The spin of five strongly repelling electrons on a seven-site cluster with 11 bonds

The seven sites have one orbital each, and the 11 bonds are 1–2–3–4–5–6, 1–6, 2–7, 3–7, 4–6, 4–7 and 5–7. The Hamiltonian is H = −t Σ hᵢⱼ + U Σ nᵢ↑nᵢ↓, where hᵢⱼ = Σσ (c†ᵢσ cⱼσ + h.c.) hops along a bond. Here t = 1, so energies are in units of t.

This finite Hubbard model holds five electrons, and E(S) is its lowest energy with total spin S. Which spin does the ground state have at large U, and from which U on can that be proved?

Each U that suffices for the proof is rounded up, as are bounds marked ≤. Ratios come from the printed numbers.

The one-electron levels are −3.29588, −1.24698, −0.93618, 0.44504, 1.47887, 1.75319 and 1.80194. The fully polarized state fills the lowest five, for an energy of −3.5551 at any U. Let T be the hopping, P project on states with no doubly occupied site, and Q = 1 − P. At U = ∞ only PTP is left.

S | multiplets in P | in Q | lowest of T | lowest of PTP
1/2 | 105 | 385 | −10.0219 | −4.9502
3/2 | 84 | 140 | −8.3299 | −4.5357
5/2 | 21 | 0 | −3.5551 | −3.5551

The doublet wins at U = ∞, and since that state feels no repulsion, its energy E* ≈ −4.9502 is an upper bound at every U. For another spin, let γ be the height of PTP above E*, and κ the depth of T below E*, so that Q(H − E*)Q ≥ U − κ. With B = QTP, the Schur complement shows that this spin lies above E* once U > κ + ‖B(PTP − E*)⁻¹B†‖, and more crudely once U > κ + ‖B‖²/γ. For S = 3/2 the crude value is about 3.3797 + 15.05/0.4145. Keeping all of QHQ gives the exact U at which the spin passes E*. Each value is rounded up and verified (0.03 s in all), and covers every larger U. S = 5/2 has no states in Q, and stays above E*.

S | κ | γ | ‖B‖² | U that suffices: crude | with the resolvent | with all of QHQ
3/2 | 3.3797 | 0.4145 | 15.05 | 39.7 | 37.9 | 32.7

So the ground state is a doublet for every U ≥ 32.7. The crude test asks for 1.21 times that, and the resolvent for 1.16 times. The doublet's own energy is lower at finite U, and an upper bound found at one U holds for all smaller U. Using it in place of E* extends the proof a step at a time.

from U | E(1/2) ≤ | first other spin to reach it | proved down to U
32.7 | −5.5150 | 3/2 | 12.7
12.7 | −6.2631 | 3/2 | 5.94
5.94 | −7.2351 | 3/2 | 2.35
2.35 | −8.4929 | none | 0

Together these prove S = 1/2 for all U ≥ 0. Uncertified values of E(S) − E*, for the spins that depend on U, are:

U | S = 1/2 | S = 3/2
1 | −4.328 | −2.859
2 | −3.725 | −2.418
5 | −2.531 | −1.505
10 | −1.588 | −0.771
20 | −0.888 | −0.240
50 | −0.377 | 0.139
100 | −0.192 | 0.275

Other electron numbers N < 7 go the same way.

N | E* | other S | κ | γ | ‖B‖² | U with the resolvent | with all of QHQ
2 | −5.4639 (S = 0) | 1 | −0.9210 | 0.9210 | 0.00 | 0 | 0
3 | −5.8259 (S = 1/2) | 3/2 | −0.3469 | 0.3469 | 0.00 | 0 | 0
4 | −5.9716 (S = 1) | 0 | 3.1141 | 0.5413 | 21.62 | 31.5 | 25
4 | the same | 2 | −0.9376 | 0.9376 | 0.00 | 0 | 0
6 | −2.8482 (S = 0) | 1 | 6.7287 | 0.0945 | 21.06 | 214 | 206
6 | the same | 2 | 4.0028 | 0.2410 | 14.18 | 61.8 | 56.4
6 | the same | 3 | −1.0463 | 1.0463 | 0.00 | 0 | 0